Onsager's lower bound for No³³⁺

The nobelium ion No³³⁺ has 69 electrons and a fixed nucleus, with H = Σᵢ(−½∇ᵢ² − 102/rᵢ) + W (continuum, nonrelativistic, atomic units), where W sums 1/rᵢⱼ over 2346 pairs. Bound its lowest energy E by replacing W with a one-electron potential.

Bounds are rounded outwards (lower ones down, upper ones up). Gaps and percentages come from the printed numbers.

The Hartree–Fock determinant [Xe] 4f¹⁴ 5d ²D gives E ≤ −32306. Its repulsion, 9397, is a spherical Hartree energy of 9868 less X = 471 for exchange and self-interaction. Dropping W leaves hydrogenic shells with 2, 8, 18, 32 and 9 electrons, so E ≥ −102²(2/2 + 8/8 + 18/18 + 32/32 + 9/50) ≥ −43489.

Smear each electron into a unit cloud ∝ exp(−|x − xᵢ|²/s²). By Newton's theorem two clouds repel by at most 1/rᵢⱼ, and the 69 clouds minus any screening charge σ have positive Coulomb energy, a square that we drop. If σ is a sum of Gaussians with charges q and radii a,

W ≥ Σᵢu(rᵢ) − D,  u(r) = Σq erf(r/√(a² + s²))/r − 1/(√(2π)s),  D = ΣΣqq′/√(π(a² + a′²)).

The electrons are now independent, so E is at least the sum of the 69 lowest levels of −½∇² − 102/r + u, less D. One Gaussian, with q = 58.8, a = 0.16 and s = 0.043, makes u = 58.8 erf(r/√0.027449)/r − 1/(0.043√(2π)) and D = 58.8²/(0.16√(2π)) ≤ 8620.75. Sturm counts bound the levels from below, per electron: 1s² −4812.21, 2s² −927.88, 2p⁶ −922.75, 3s² −266.25, 3p⁶ −258.02, 3d¹⁰ −240.02, 4s² −111.39, 4p⁶ −106.10, 4d¹⁰ −94.70, 4f¹⁴ −75.10, 5s² −66.28, 5p⁶ −63.84, 5d −58.87, so E ≥ −24929.75 − 8620.75 ≥ −33551.

Mean radii run from 0.015 to 0.62, so let each electron take, at each r, the allowed s that makes u largest. Each row refits the parameters (the first four rows start from the later ones), and its gap is measured from −32306.

Gaussians in σ | total charge | allowed widths | E ≥ | gap | gap/X | seconds
1 | 58.8 | 0.043 | −33551 | 1245 | 2.64 | 0.7
4 | 69 | 0.036 | −33161 | 855 | 1.82 | 0.7
5 | 69.1 | 0.022, 0.066 | −32898 | 592 | 1.26 | 0.7
5 | 69.1 | 0.017, 0.038, 0.087 | −32830 | 524 | 1.11 | 0.8
1 | 57.5 | all | −33332 | 1026 | 2.18 | 0.5
2 | 65.9 | all | −32811 | 505 | 1.07 | 0.6
3 | 67.5 | all | −32768 | 462 | 0.981 | 2
4 | 68.7 | all | −32762 | 456 | 0.968 | 2
5 | 69 | all | −32761 | 455 | 0.966 | 3

Of the first row's gap, more Gaussians alone remove 31%, free widths alone 18%, and both 63%.

With the single width 0.036, (q, a) = (5.1, 0.043), (15.1, 0.089), (34.1, 0.23), (14.7, 0.46) gives D ≤ 9358.91 and, per electron, the lower bounds 1s² −4736.84, 2s² −884.68, 2p⁶ −871.48, 3s² −260.48, 3p⁶ −250.20, 3d¹⁰ −227.11, 4s² −100.57, 4p⁶ −95.24, 4d¹⁰ −84.21, 4f¹⁴ −68.25, 5s² −54.18, 5p⁶ −51.76, 5d −47.04, so E ≥ −23801.32 − 9358.91 ≥ −33161.

The last row's (q, a) = (1.6, 0.014), (5, 0.037), (14.3, 0.091), (33.6, 0.23), (14.5, 0.47) gives D ≤ 9743.01 (the unrounded sum of self-energies near 72.9, 270, 896, 1958, 178 and cross terms near 228, 280, 263, 55.7, 821, 814, 174, 2192, 489, 1051). At a few radii, with one term for each Gaussian and the smeared electron's self-energy last, adding the terms as rounded:

r | best s | u(r) | screened charge 102 − ru
0.01 | 0.010 | 94 + 144 + 176 + 165 + 35 − 40 = 574 | 96.3
0.02 | 0.013 | 69 + 132 + 173 + 164 + 35 − 31 = 542 | 91.2
0.05 | 0.022 | 31.8 + 90.0 + 157.3 + 161.6 + 34.6 − 18.1 = 457.2 | 79.1
0.1 | 0.035 | 16.0 + 49.7 + 122.0 + 153.5 + 34.2 − 11.4 = 364.0 | 65.6
0.2 | 0.059 | 8.0 + 25.0 + 70.8 + 128.8 + 32.6 − 6.8 = 258.4 | 50.3
0.5 | 0.15 | 3.20 + 10.00 + 28.60 + 66.53 + 24.60 − 2.66 = 130.27 | 36.9
1 | 0.37 | 1.60 + 5.00 + 14.30 + 33.56 + 14.24 − 1.08 = 67.62 | 34.4

Its lowest levels, beside those of the bare nucleus:

subshell | electrons | −102²/2n² | level ≥ | running sum
1s | 2 | −5202 | −4644.28 | −9288.56
2s | 2 | −1301 | −859.85 | −11008.26
2p | 6 | −1301 | −837.90 | −16035.66
3s | 2 | −578 | −254.01 | −16543.68
3p | 6 | −578 | −242.67 | −17999.70
3d | 10 | −578 | −221.04 | −20210.10
4s | 2 | −325 | −94.89 | −20399.88
4p | 6 | −325 | −89.36 | −20936.04
4d | 10 | −325 | −78.86 | −21724.64
4f | 14 | −325 | −64.18 | −22623.16
5s | 2 | −208 | −46.30 | −22715.76
5p | 6 | −208 | −43.77 | −22978.38
5d | 1 | −208 | −39.09 | −23017.47

So E ≥ −23017.47 − 9743.01 ≥ −32761, and the gap of 455 is 1.4% of the upper bound's size and 4.8% of the repulsion. Deleting each Gaussian in turn, without refitting, costs 66, 314, 1139, 2236 and 183.

Evaluating each step in the determinant splits the gap (uncertified):

source | first row | last row
smearing | 530 | 197
square: clouds about their spherical mean | 338 | 253
square: that mean minus σ | 319 | 1
the rest: orbital relaxation, mesh and rounding | 58 | 4

The hole energy, u minus the potential of σ, stands in for exchange. Per electron:

orbital | ⟨r⟩ | s there | exchange | hole energy | ratio
1s | 0.015 | 0.012 | −36.0 | −55.1 | 1.5
2s | 0.062 | 0.025 | −15.2 | −26.3 | 1.7
2p | 0.052 | 0.022 | −15.1 | −29.2 | 1.9
3s | 0.15 | 0.047 | −7.95 | −14.4 | 1.8
3p | 0.14 | 0.044 | −7.83 | −15.2 | 1.9
3d | 0.12 | 0.039 | −7.68 | −16.0 | 2.1
4s | 0.32 | 0.088 | −4.36 | −7.91 | 1.8
4p | 0.31 | 0.086 | −4.20 | −8.07 | 1.9
4d | 0.31 | 0.086 | −3.92 | −8.16 | 2.1
4f | 0.28 | 0.078 | −3.56 | −8.23 | 2.3
5s | 0.59 | 0.19 | −1.83 | −3.92 | 2.1
5p | 0.60 | 0.19 | −1.60 | −3.89 | 2.4
5d | 0.62 | 0.20 | −1.52 | −3.76 | 2.5

Summed over the determinant's electrons, hole energies overshoot exchange by 38, 107, 140, 138 and 20 in shells n = 1, 2, 3, 4 and 5. The gap is 12 times the 5d orbital's binding energy, 38.0, far too coarse for ionization energies.